Delsarte–Yudin and Cohn–Woo three-point bounds for 18 axes on ℝP⁵ with the Gaussian core exp(−2.5r²)

N = 18 undirected axes in ℝ⁶ act as classical particles. Two at an angle θ have the distance r = sin θ. The energy E sums exp(−2.5r²) over all 153 pairs, and E₀ is its minimum.

Bounds are rounded outwards (lower ones down, upper ones up). The percentages that pairs and triples leave or close come from the printed bounds, and shares of the slack are rounded so that they add up.

With t = cos²θ, a pair has f(t) = exp(2.5t − 2.5). The zonal polynomials of ℝP⁵ are P₁ = (6t − 1)/5, P₂ = (80t² − 48t + 3)/35, P₃ = (112t³ − 120t² + 30t − 1)/21, P₄ = (2304t⁴ − 3584t³ + 1680t² − 240t + 5)/165, … By the addition theorem, each structure factor S_k = 1 + (1/9) Σ_pairs P_k(t) is a sum of squares. For h = Σ c_k P_k,
E = 162 c₀ − 9 h(1) + Σ_pairs (f − h) + 9 Σ_(k≥1) c_k S_k,
so E₀ ≥ 162 c₀ − 9 h(1) if h ≤ f and c₁, c₂, … ≥ 0.

Where should h touch f? The uniform moments are ⟨t^j⟩ = 1/6, 1/16, … If S₁ to S_m vanished, a particle's 17 partners would have Σ t^j = 18⟨t^j⟩ − 1 = 2, 1/8, … up to j = m. Rule m, the Gauss or Radau quadrature for these sums, puts w partners at each root t of a polynomial. As f's derivatives are nonnegative, its Hermite interpolant there is an h ≤ f. Each has c_k ≥ 0, and proves E₀ ≥ 9 Σ w f. The last column is the rule's own 1 + Σ w P_(m+1)(t), which no real configuration can make negative. All entries are calculated from the unrounded t and w.
m | polynomial | t (w) | f(t) | lower bound | S_(m+1)
1 | 17t − 2 | 2/17 (17) | 0.1102 | 16.8534 | 0.25
At m = 2 the rule needs w = −15 at t = 0. Rule 1 has S₃ = 1.9, S₄ = 0.45, S₅ = 1.2, S₆ = 1.0, S₇ = 0.83, and nothing negative up to k = 12, so by duality those degrees add nothing.

The tangent at t = 0.12 is, to 6 decimals,
h = 0.110803 + 0.277008(t − 0.12)
= 0.077562 + 0.277008t
= 0.12373 + 0.23084 P₁.
Here f − h = (t − 0.12)² f⁽²⁾(ξ)/2 ≥ 0, h(1) = 0.35457 and E₀ ≥ 16.853.

Rule 1 needs equiangular axes with Σ_z (x·z)(z·y) = 3 x·y. Among the 16 triangles on a pair, positive minus negative products of cosines would number 1/√t = 2.9155, so 9.458 would be positive, which isn't an integer. About one particle, each of its partners would see others at azimuthal cosines 0.255 (×9.458), −0.522 (×6.542), so (from the unrounded values) their structure factors on S⁴ would start 0, 0, 0.4, 0.18, 2.27, 1.65, −0.06, first negative at k = 7.

For three distinct particles x, y, z let u = x·y, v = x·z, p = y·z − uv and q = (1 − u²)(1 − v²). The zonal polynomials of the azimuths about x become Q₀ = 1, Q₁ = p, Q₂ = (5p² − q)/4, Q₃ = (7p³ − 3pq)/4, Q₄ = (21p⁴ − 14p²q + q²)/8, Q₅ = (33p⁵ − 30p³q + 5pq²)/8, … Averaged over triples, for i, j of the parity of k, M_k[i, j] = 16⟨u^i v^j Q_k⟩ + ⟨u^(i+j) (1 − u²)^k⟩ is positive semidefinite, by the same addition theorem, and the Gram determinant requires q ≥ p². A semidefinite program adds this up to total degree D, and interval arithmetic verifies its bound.
D | moments | nearest shells t (w) with w > 0.06, uncertified | lower bound | seconds
8 | 14 | 0.12 (17) | no gain | 0.2
12 | 33 | 0.12 (17) | no gain | 0.3
16 | 63 | 0.002 (0.3), 0.12 (16.7) | 16.8665 | 1.1
20 | 107 | 0.01 (0.4), 0.12 (16.6) | 16.8666 | 4.6

The best of 1000 numerical descents has, numerically, 2 kinds of site (16 + 2). Its pairs lie at t = 0 (×1), 0.078 (×48), 0.130 (×64), 0.139 (×32), 0.196 (×8), where f = 0.08208, 0.09965, 0.1136, 0.1163, 0.1341 (at the unrounded t). Its verified energy gives 16.8666 ≤ E₀ ≤ 16.9319. Random positions average 21.805, so the correlation energy (the amount that the upper bound saves) is 4.873. Pairs alone leave 1.6% of the correlation energy. Triples close 0% of that at D = 8, 0% at D = 12, 16.7% at D = 16 and 16.8% at D = 20, leaving 1.3%.

At D = 16 the gain over pairs (uncertified) falls to 51% without M₁ and 42% without M₂. It stays above 95% without any one of q ≥ p², M₀, M₃, M₄ and M₅. These tests don't cover the other constraints. At D = 20, S₁ to S₃ are 0, 0.26, 1.8 in the relaxed optimum (where 0 means under 10⁻⁴) and 0.010, 0.29, 1.8 in the trial. On the trial, the certificate's slack comes from M₁ (36%), M₇ (25%), M₂ (23%), penalized triangles (11%) and smaller terms (5%).